The muonic molecule pdμ with rounded masses: bounding the mean inverse distance of particle 1 from particle 3 from both sides by a moment bootstrap

Particles 1, 2 and 3 move with masses 9, 18 and 1 and charges 1, 1 and −1, and their centre of mass is at rest. The distances of 1 and 2 from 3 are a and b, and from each other u. Throughout, ∇² stands for Σ∇ᵢ²/mᵢ and ∇f·∇g for Σ∇ᵢf·∇ᵢg/mᵢ, summed over the moving particles. E is the ground-state energy. In units with ħ = 1, in which the Coulomb energy of unit charges at unit distance is 1,
  H = −∇²/2 + V, with V = −1/a − 1/b + 1/u.
Take it as known from a trial state that E ≤ −0.51341. The trial state's other means are not bounds, however. The task is to bound the mean inverse distance of particle 1 from particle 3 in the exact state, without a basis set.

The configurations are |a − b| ≤ u ≤ a + b. The cosines of the triangle's angles at 1, 2 and 3 are c₁ = (a² + u² − b²)/(2au), c₂ = (b² + u² − a²)/(2bu) and c = (a² + b² − u²)/(2ab). The lowest state is unique and has no nodes, so it is a function of a, b and u. With Δ = ∇²,
  |∇a|² = 10/9, |∇b|² = 19/18, |∇u|² = 1/6, ∇a·∇b = c, ∇a·∇u = c₁/9, ∇b·∇u = c₂/18, Δa = 20/(9a), Δb = 19/(9b), Δu = 1/(3u).
The quantity to bound is the mean of O = 1/a. In the trial state, which comes from a large variational calculation, this mean is about 0.64 (computed).

Let ψ be the lowest state, ⟨X⟩ the mean of X with weight |ψ|², and g = ∇ ln ψ. For any function f, ⟨f(H − E)⟩ = 0, which after integrating by parts reads
  ⟨f|g|²/2 + f(V − E) − Δf/4⟩ = 0.
For any vector field Y, integrating by parts gives
  ⟨Y·g + div Y/2⟩ = 0,
where div(h∇v) = ∇h·∇v + hΔv. Here Y and ∇f must stay bounded near the charges, have no jumps, and grow at most like a power, so that no boundary term is left. The bootstrap keeps a few of these identities, forgets that they come from a wave function, and allows any probability distribution of the configuration and of g that satisfies them. The bound is the most extreme mean of any allowed distribution. An identity that this distribution already satisfies can't improve it alone. One that it violates may not either, if other distributions tie with it. To prove a bound, add the identities with multipliers, so that f and Y become sums, and κ multiplies the virial theorem, ⟨|g|²/2 − V′/2⟩ = 0, where V′ is the derivative of V with respect to a dilation, which multiplies each term by its degree in length. Completing the square in g gives
  ⟨f(V − E) − κV′/2 − Δf/4 + div Y/2 − |Y|²/(2(f + κ))⟩ ≤ 0, provided that f ≥ 0 and f + κ ≥ 0.
As f ≥ 0, this stays true with E raised to −0.51341. Call the function in these brackets U. Then if O + U ≥ C everywhere, ⟨O⟩ ≥ C, and if O − U ≤ C everywhere, ⟨O⟩ ≤ C. “Proved” means that this was verified rigorously for all configurations by Bernstein subdivision. Proved bounds are rounded outwards. Limits are for ε → 0⁺, and a vanishing probability can still add to a mean that is large there. The distributions are rounded, so they meet even the kept identities only to within about 3% of their terms.

Each round scans a list of 28 simple identities (27 for the upper bound) for single additions, taking each f with its matching Y. It also looks for groups, by adding all the identities up to some degree and, if they gain, dropping the least useful in turn. It sets aside additions that gain too little, are numerically doubtful, or would bring more than 8 new identities or 18 in all. Of the rest it keeps the one with the largest estimate of ln(old gap/new gap)/(n + 1), even if another has a better bound. Here n is the number of identities added, and the gap is to the trial state's mean of O. Any other additions shown are picked afterwards, and only if their bounds are worse and don't nearly tie. The tests on the distributions also come afterwards, and play no part in the choice.

First the lower bound. Start with (1), (2) and (3):
  (1) f = 1: ⟨|g|²⟩/2 − ⟨1/a⟩ − ⟨1/b⟩ + ⟨1/u⟩ − E = 0.
  (2) Y = ∇a: ⟨∇a·g⟩ + 10⟨1/a⟩/9 = 0.
  (3) Y = ∇b: ⟨∇b·g⟩ + 19⟨1/b⟩/18 = 0.
With f = 0.95 and Y = 0.9∇b, ⟨O⟩ ≥ 0.03 is proved.

Round 1. Some of the candidate identities:
  (4) f = u: ⟨u|g|²⟩/2 − ⟨1/u⟩/12 + 1 − ⟨u/a⟩ − ⟨u/b⟩ − E⟨u⟩ = 0.
  (5) Y = u∇b: ⟨u∇b·g⟩ + 19⟨u/b⟩/18 + ⟨c₂⟩/36 = 0.
  (6) f = b: ⟨b|g|²⟩/2 − 19⟨1/b⟩/36 − 1 − ⟨b/a⟩ + ⟨b/u⟩ − E⟨b⟩ = 0.
  (7) Y = b∇a: ⟨b∇a·g⟩ + 10⟨b/a⟩/9 + ⟨c⟩/2 = 0.
  (8) Y = b∇b: ⟨b∇b·g⟩ + 19/12 = 0.
  (9) f = a: ⟨a|g|²⟩/2 − 5⟨1/a⟩/9 − 1 − ⟨a/b⟩ + ⟨a/u⟩ − E⟨a⟩ = 0.
  (10) Y = a∇b: ⟨a∇b·g⟩ + 19⟨a/b⟩/18 + ⟨c⟩/2 = 0.
  (11) The virial theorem, from ⟨[H, G]⟩ = 0 for the generator G of dilations: ⟨|g|²⟩/2 − ⟨1/a⟩/2 − ⟨1/b⟩/2 + ⟨1/u⟩/2 = 0.
  (12) Y = a∇a: ⟨a∇a·g⟩ + 5/3 = 0.
Adding identities to those kept so far would give (computed):
  (4), (5), (6), (7), (8), (9), (10) and (11): ⟨O⟩ ≥ 0.33
  (9), (10) and (12): no gain (meaning under about 1% of what is left to gain)
  (11): no gain
Keep (4), (5), (6), (7), (8), (9), (10) and (11). Leaving one of them out would give, for example (computed):
  (4), (5), (6), (7), (8), (9) and (10) alone: ⟨O⟩ ≥ 0.30
  (4), (5), (6), (7), (8), (9) and (11) alone: ⟨O⟩ ≥ 0.12
With f = 1 + 0.62a − 0.39b + 0.61u, Y = (0.44 + 0.2b)∇a + (0.3 + 0.6a − 0.6b + 0.59u)∇b and κ = −1, ⟨O⟩ ≥ 0.31 is proved.

Round 2. Some of the candidate identities:
  (13) Y = ∇u: ⟨∇u·g⟩ + ⟨1/u⟩/6 = 0.
  (14) Y = u∇u: ⟨u∇u·g⟩ + 1/4 = 0.
  (15) f = b²: ⟨b²|g|²⟩/2 − 19/12 − ⟨b²/a⟩ + ⟨b²/u⟩ − ⟨b⟩ − E⟨b²⟩ = 0.
  (16) Y = b²∇a: ⟨b²∇a·g⟩ + 10⟨b²/a⟩/9 + ⟨bc⟩ = 0.
  (17) Y = u∇a: ⟨u∇a·g⟩ + 10⟨u/a⟩/9 + ⟨c₁⟩/18 = 0.
Adding identities to those kept so far would give (computed):
  (13), (14), (15) and (16): ⟨O⟩ ≥ 0.42
  (17): ⟨O⟩ ≥ 0.33
  (13): ⟨O⟩ ≥ 0.34
Keep (13), (14), (15) and (16). Leaving one of them out would give, for example (computed):
  (13), (15) and (16) alone: ⟨O⟩ ≥ 0.36
  (14), (15) and (16) alone: ⟨O⟩ ≥ 0.39
With f = 0.98 + 0.65a − 0.53b + 0.804u + 0.065b², Y = (0.637 + 0.2b + 0.06b²)∇a + (0.3 + 0.7a − 0.6b + 0.68u)∇b + (0.6u − 1.6)∇u and κ = −0.8, ⟨O⟩ ≥ 0.39 is proved.
One more round was tried, but did not end in a better proved bound.

Now the upper bound. Start with (1), (2) and (3).
With f = 0.63 and Y = 1.47∇a + 0.6∇b, ⟨O⟩ ≤ 3.3 is proved.
The allowed distribution with the largest ⟨O⟩ is about this one (computed), which no wave function has:
  probability 1 at a = 1/ε + 2, b = 2, u = 1/ε (particle 1 far away, in line on the same side of 3), with g = −2.33∇a − 0.952∇b
  probability 3.3ε at a = ε, b = 2 + ε, u = 2 (particle 1 at 3, in line on the same side of 3), with g = −2.33∇a − 0.952∇b
  probability 2.7ε at a = 2 + ε, b = ε, u = 2 (particle 2 at 3, in line on the same side of 3), with g = −2.33∇a − 0.952∇b

Round 1. Some of the candidate identities, tested on this distribution with E = −0.51341:
  (9) as above.
    Here the left side tends to +∞.
  (12) as above.
    Here the left side tends to −∞.
  (10) as above.
    Here the left side tends to −∞.
  (11) as above.
    Here the left side is 5.71 − 1.65 − 1.60 + 0 ≈ 2.46.
  (13) as above.
    Here the left side is −0.206 + 0 ≈ −0.206.
Adding identities to those kept so far would give (computed):
  (9), (10) and (12): no gain
  (11): ⟨O⟩ ≤ 1.77
  (13): no gain
Keep (11). With f = 0.006, Y = 1.36∇a + 0.48∇b and κ = 1, ⟨O⟩ ≤ 1.79 is proved.

Round 2. Adding identities to those kept so far would give (computed):
  (4), (6), (7), (8), (9), (10), (12) and (17): ⟨O⟩ ≤ 1.09
  (4), (5) and (17): no gain
  (13): no gain
Keep (4), (6), (7), (8), (9), (10), (12) and (17). Leaving one of them out would give, for example (computed):
  (4), (6), (7), (8), (10), (12) and (17) alone: ⟨O⟩ ≤ 1.14
  (4), (6), (7), (8), (9), (10) and (17) alone: ⟨O⟩ ≤ 1.56
With f = 0.02 − 0.25a + 0.433b + 0.777u, Y = (1.3 − 0.7a + 0.4b + 0.69u)∇a + (0.7 + 0.5a − 0.08b)∇b and κ = 0.8, ⟨O⟩ ≤ 1.11 is proved.

Round 3. Some of the candidate identities:
  (18) Y = b∇u: ⟨b∇u·g⟩ + ⟨b/u⟩/6 + ⟨c₂⟩/36 = 0.
Adding identities to those kept so far would give (computed):
  (15), (16) and (18): ⟨O⟩ ≤ 0.96
  (13): ⟨O⟩ ≤ 1.05
  (5): ⟨O⟩ ≤ 1.03
Keep (15), (16) and (18). Leaving one of them out would give, for example (computed):
  (15) and (16) alone: ⟨O⟩ ≤ 0.99
With f = 0.01 − 0.32a + 0.3b + 0.74u + 0.011b², Y = (1.2 − 0.7a + 0.3b + 0.7u + 0.01b²)∇a + (0.66 + 0.4a − 0.02b)∇b + 0.5b∇u and κ = 1, ⟨O⟩ ≤ 0.98 is proved.
One more round was tried, but did not end in a better proved bound.

Together, 0.39 ≤ ⟨O⟩ ≤ 0.98.